Delsarte–Yudin bounds for 54 particles on a circle with the flat-topped repulsion exp(−(r/0.6)⁴)

N = 54 classical particles lie on the unit circle in ℝ², and r is the chord between two. The energy E sums exp(−(r/0.6)⁴) over all 1431 pairs, and E₀ is its minimum. Particles may coincide.

Bounds are rounded outwards (lower ones down, upper ones up). Gaps and the slack on the trial come from the printed bounds, and shares of the slack are rounded so that they add up.

Write exp(−(r/0.6)⁴) as f(t), with t = x·y = 1 − r²/2. For a pair at the angle θ put P_k(t) = cos kθ. By the addition theorem, each structure factor S_k = 1 + (1/27) Σ_pairs P_k(t) is a sum of squares. For h = Σ c_k P_k,
E = 1458 c₀ − 27 h(1) + Σ_pairs (f − h) + 27 Σ_(k≥1) c_k S_k,
so E₀ ≥ 1458 c₀ − 27 h(1) if h ≤ f and c₁, c₂, … ≥ 0. Numerically f = 0.176 + 0.330 P₁ + 0.270 P₂ + 0.189 P₃ + 0.104 P₄ + 0.0339 P₅ − 0.0119 P₆ − 0.0324 P₇ − 0.0332 P₈ + … The negative P₆ term rules out h = f.

Linear programs find h, and interval arithmetic proves h ≤ f. The dual optimum (uncertified) gives a particle w partners at each contact point t, and its first negative S_k shows the least degree worth trying next. Up to degree 1 nothing beats h = 0 noticeably.
degree | t (w) with w ≥ 0.01 | f(t) | lower bound | next S_k ≤ −0.002 (k ≤ 54) | seconds
2 | −1 (17.9), 0.481 (35.1) | <10⁻¹², 0.0002 | 0.2 | S₃ = −52 | 0.05
3 | −0.71 (26.8), 0.69 (26.2) | <10⁻¹², 0.052 | 36 | S₄ = −52 | 0.09
4 | −1 (10.6), −0.338 (20.9), 0.74 (18.7), 1 (2.8) | <10⁻¹², <10⁻¹², 0.124, 1 | 138.2 | S₅ = −43 | 0.07
5 | −0.882 (16.8), −0.112 (16.3), 0.713 (14.5), 1 (5.3) | <10⁻¹², <10⁻¹², 0.079, 1 | 174.05 | S₆ = −24 | 0.06
7 | −1 (6.5), −0.727 (13.1), −0.038 (13.6), 0.689 (13.9), 1 (6) | <10⁻¹², <10⁻¹², <10⁻¹², 0.051, 1 | 180.49 | S₉ = −8.0 | 0.09
9 | −0.989 (7.3), −0.71 (12.6), −0.03 (13.4), 0.691 (13.8), 1 (6) | <10⁻¹², <10⁻¹², <10⁻¹², 0.052, 1 | 180.59 | S₁₀ = −7.8 | 0.07
12 | −1 (6.1), …, −0.066 (8.9), 0.066 (4.8), 0.698 (13.6), 1 (5.9) | <10⁻¹², …, <10⁻¹², 2×10⁻¹², 0.06, 1 | 180.92 | S₁₃ = −5.7 | 0.1
54 | −1 (6.8), −0.707 (13.5), 0 (13.5), 0.707 (13.5), 1 (5.8) | <10⁻¹², <10⁻¹², <10⁻¹², 0.071, 1 | 181.06 | – | 0.4

The best of 300 descents puts the particles on 8 sites, to within r = 0.02: 1 site holding 8, 4 sites holding 7 and 3 sites holding 6. Between sites t runs from −1 to 0.724. Its S_k start 0.12, 3×10⁻⁷, 0.0071, 0.074, 0.0051, 0.0023, 1.7, 52. Its verified energy gives 181.06 ≤ E₀ ≤ 182.44. Random positions average 251.69, so the correlation energy (the amount that the upper bound saves) is 69.25. Relative to the correlation energy, the gap is 263% at degree 2, 211% at 3, 64% at 4, 12% at 5, 2.8% at 7, 2.7% at 9, 2.2% at 12 and 2.0% at 54.

A short certificate is exactly
h = 0.14228 + 0.2746 P₁ + 0.2373 P₂ + 0.1765 P₃ + 0.1076 P₄ + 0.0489 P₅ + 0.0128 P₆,
with h ≤ f proved on 24 subintervals. It has h(1) = 0.99998 against f(1) = 1, so E₀ ≥ 180.44. Its slack on the trial is 2.00. From unrounded values, the S_k supply 57.1% of that, including S₁ (44.2%) and S₄ (10.8%). The table shares out the rest, assigning the trial's pairs to the nearest local minimum of f − h.
t | P₁, P₂, P₃, P₄, P₅, P₆ | f | h | pairs | share of slack
−1 | −1, 1, −1, 1, −1, 1 | <10⁻¹² | −0.00002 | 181 | 0.6%
−0.728 | −0.728, 0.06, 0.641, −0.993, 0.805, −0.179 | <10⁻¹² | −0.00008 | 362 | 3.1%
−0.037 | −0.037, −0.997, 0.111, 0.989, −0.184, −0.975 | <10⁻¹² | −0.00003 | 365 | 6.2%
0.689 | 0.689, −0.051, −0.759, −0.995, −0.612, 0.151 | 0.05053 | 0.05052 | 366 | 32.8%
1 | 1, 1, 1, 1, 1, 1 | 1.00000 | 0.99998 | 157 | 0.2%

The same h gives E₀ ≥ 0.07114N² − 0.49999N for every N.
N | lower | trial's sites × occupancy | upper
52 | 166.36 | 4×7 + 4×6 | 167.72
53 | 173.33 | 5×7 + 3×6 | 174.66
54 | 180.44 | 1×8 + 4×7 + 3×6 | 182.44
55 | 187.69 | 1×8 + 5×7 + 2×6 | 189.48
56 | 195.095 | 8×7 | 195.759

Must particles come close? If all pairs have r ≥ r₀, h ≤ f is only needed there, and degree 54 gives E ≥ 181.58 for r₀ = 0.02 and E ≥ 189.42 for r₀ = 0.05. The last exceeds the upper bound, so every ground state has a pair with r < 0.05.